Low levels of a Song–Lin-type potential for bottomonium, bounded by tangent power laws

In the continuum in three dimensions, H = −0.2∇² + V(r), in GeV and GeV⁻¹, for two quarks of mass 5, with V(r) = −0.9/√r + 0.5√r. A level (n,ℓ) has n radial nodes and angular momentum ℓ. Bound (0,0), (0,1), (1,0), (0,2), (0,3), (0,4), (2,1), (1,3) and (3,0), with errors relative to each level's kinetic energy.

Bounds are rounded outwards (lower ones down, upper ones up). Errors and gaps come from the printed numbers.

Here V′ = 0.05(9/r + 5)/√r is positive, and V″ = −0.025(27 + 5r)/r^(5/2). If V is a convex function of h(r), each tangent c + a h lies below V and bounds every level from below, by min–max. Concavity gives upper bounds. Any contact radius t is valid. The tables round the best t, and give the tangent's a and c, the level in the potential a h, and the bound that results. Errors are measured from the middle of the node count's intervals, in the last table.

For h = −1/r, rV″ + 2V′ = 0.075(3/r + 5)/√r is positive, so V is convex in h. Then a = 0.05√t (9 + 5t) and c = 0.15(5t − 3)/√t. The Coulomb levels give E ≥ c − 1.25a²/N², with N = n + ℓ + 1. This is best where t³V′ = 0.05t^(3/2) (9 + 5t) equals 0.4N².
level | N | t | a | c | level of a h | lower | error
(0,0) | 1 | 0.74 | 0.54625 | 0.1221 | −0.3730 | −0.251 | 33%
(0,1) | 2 | 1.54 | 1.0362 | 0.5681 | −0.3355 | 0.232 | 19%
(1,0) | 2 | 1.54 | 1.0362 | 0.5681 | −0.3355 | 0.232 | 56%
(0,2) | 3 | 2.3 | 1.5545 | 0.8407 | −0.3356 | 0.505 | 14%
(0,3) | 4 | 3 | 2.0785 | 1.0392 | −0.3375 | 0.701 | 11%
(0,4) | 5 | 3.7 | 2.645 | 1.2087 | −0.3498 | 0.858 | 9.6%
(2,1) | 4 | 3 | 2.0785 | 1.0392 | −0.3375 | 0.701 | 52%
(1,3) | 5 | 3.7 | 2.645 | 1.2087 | −0.3498 | 0.858 | 27%
(3,0) | 4 | 3 | 2.0785 | 1.0392 | −0.3375 | 0.701 | 71%

For h = r², rV″ − V′ = −0.375(3/r + 1)/√r is negative, so V is concave in h. Then a = 0.025(9 + 5t)/t^(5/2) and c = 0.375(t − 3)/√t. The oscillator gives E ≤ c + M√(0.2a), with M = 4n + 2ℓ + 3. This is best where t³V′ = 0.05t^(3/2) (9 + 5t) equals 0.1M².
level | M | t | a | c | level of a h | upper | error
(0,0) | 3 | 1.14 | 0.26485 | −0.6533 | 0.6905 | 0.038 | 45%
(0,1) | 5 | 1.93 | 0.09010 | −0.2888 | 0.6712 | 0.383 | 25%
(1,0) | 7 | 2.7 | 0.04696 | −0.0685 | 0.6784 | 0.610 | 51%
(0,2) | 7 | 2.7 | 0.04696 | −0.0685 | 0.6784 | 0.610 | 16%
(0,3) | 9 | 3.4 | 0.030494 | 0.0813 | 0.7029 | 0.785 | 12%
(0,4) | 11 | 4.1 | 0.021667 | 0.2037 | 0.7241 | 0.928 | 9.7%
(2,1) | 13 | 4.7 | 0.016966 | 0.2941 | 0.7573 | 1.052 | 41%
(1,3) | 13 | 4.7 | 0.016966 | 0.2941 | 0.7573 | 1.052 | 25%
(3,0) | 15 | 5.4 | 0.013282 | 0.3873 | 0.7731 | 1.161 | 48%

For h = −1/√r, rV″ + 3V′/2 = 0.25/√r is positive, so V is convex in h. Then a = 0.9 + 0.5t and c = √t. By scaling, E ≥ c + 0.2ε(5a)^(4/3), where ε is a node-count bound for −∇² − 1/√r.
level | ε | t | a | c | level of a h | lower | error
(0,0) | −0.43805 | 0.83 | 1.3150 | 0.9110 | −1.0791 | −0.169 | 11%
(0,1) | −0.28662 | 1.63 | 1.7150 | 1.2767 | −1.0061 | 0.270 | 8.4%
(1,0) | −0.26321 | 1.86 | 1.8300 | 1.3638 | −1.0075 | 0.356 | 21%
(0,2) | −0.22151 | 2.4 | 2.1000 | 1.5492 | −1.0186 | 0.530 | 6.9%
(0,3) | −0.18401 | 3.1 | 2.4500 | 1.7607 | −1.0392 | 0.721 | 5.8%
(0,4) | −0.15918 | 3.8 | 2.8000 | 1.9494 | −1.0742 | 0.875 | 4.9%
(2,1) | −0.16942 | 3.5 | 2.6500 | 1.8708 | −1.0624 | 0.808 | 24%
(1,3) | −0.15424 | 4 | 2.9000 | 2.0000 | −1.0907 | 0.909 | 14%
(3,0) | −0.16171 | 3.7 | 2.7500 | 1.9235 | −1.0654 | 0.858 | 30%

For h = √r, rV″ + V′/2 = −0.45/r^(3/2) is negative, so V is concave in h. Then a = 0.9/t + 0.5 and c = −1.8/√t. By scaling, E ≤ c + 0.2ε(5a)^(4/5), where ε is a node-count bound for −∇² + √r.
level | ε | t | a | c | level of a h | upper | error
(0,0) | 1.8334 | 0.98 | 1.4184 | −1.8183 | 1.7575 | −0.060 | 19%
(0,1) | 2.3005 | 1.77 | 1.0085 | −1.3530 | 1.6787 | 0.326 | 7.9%
(1,0) | 2.5507 | 2.3 | 0.89130 | −1.1869 | 1.6861 | 0.500 | 20%
(0,2) | 2.6576 | 2.5 | 0.86000 | −1.1384 | 1.7072 | 0.569 | 4.5%
(0,3) | 2.9545 | 3.2 | 0.78125 | −1.0062 | 1.7576 | 0.752 | 3.0%
(0,4) | 3.2124 | 3.9 | 0.730769 | −0.91147 | 1.81159 | 0.9002 | 2.0%
(2,1) | 3.2859 | 4.1 | 0.71951 | −0.8890 | 1.8302 | 0.942 | 12%
(1,3) | 3.3576 | 4.4 | 0.70455 | −0.8581 | 1.8389 | 0.981 | 5.5%
(3,0) | 3.4522 | 4.6 | 0.69565 | −0.8393 | 1.8716 | 1.033 | 15%

A validated node count gives the true levels. They are shown with the gap between the best bounds above, the uncertified kinetic energy and mean radius, and the local power 1 + rV″/V′ there:
level | E between | envelope gap | ⟨T⟩ | ⟨r⟩ | power
(0,0) | −0.1299 and −0.1298 | 29% | 0.370 | 1.03 | −0.14
(0,1) | 0.2988 and 0.2989 | 16% | 0.343 | 1.83 | 0.004
(1,0) | 0.4301 and 0.4302 | 41% | 0.354 | 2.37 | 0.07
(0,2) | 0.5536 and 0.5537 | 11% | 0.344 | 2.58 | 0.09
(0,3) | 0.7413 and 0.7414 | 8.8% | 0.353 | 3.30 | 0.15
(0,4) | 0.89280 and 0.89281 | 6.9% | 0.363 | 3.99 | 0.19
(2,1) | 0.8976 and 0.8977 | 36% | 0.375 | 4.33 | 0.21
(1,3) | 0.9602 and 0.9603 | 19% | 0.374 | 4.50 | 0.21
(3,0) | 0.9740 and 0.9741 | 45% | 0.386 | 4.84 | 0.23

Of the eight steps between these levels in order of energy, the envelopes prove (0,0) < (0,1), (0,1) < (1,0), (1,0) < (0,2), (0,2) < (0,3) and (0,3) < (0,4). Convexity in −1/r itself (Baumgartner–Grosse–Martin) puts (1,0) above (0,1), (1,3) above (0,4) and (3,0) above (2,1), in fact by 0.13, 0.067 and 0.076. Concavity in r² puts (1,0) below (0,2) and (2,1) below (1,3), in fact by 0.12 and 0.063.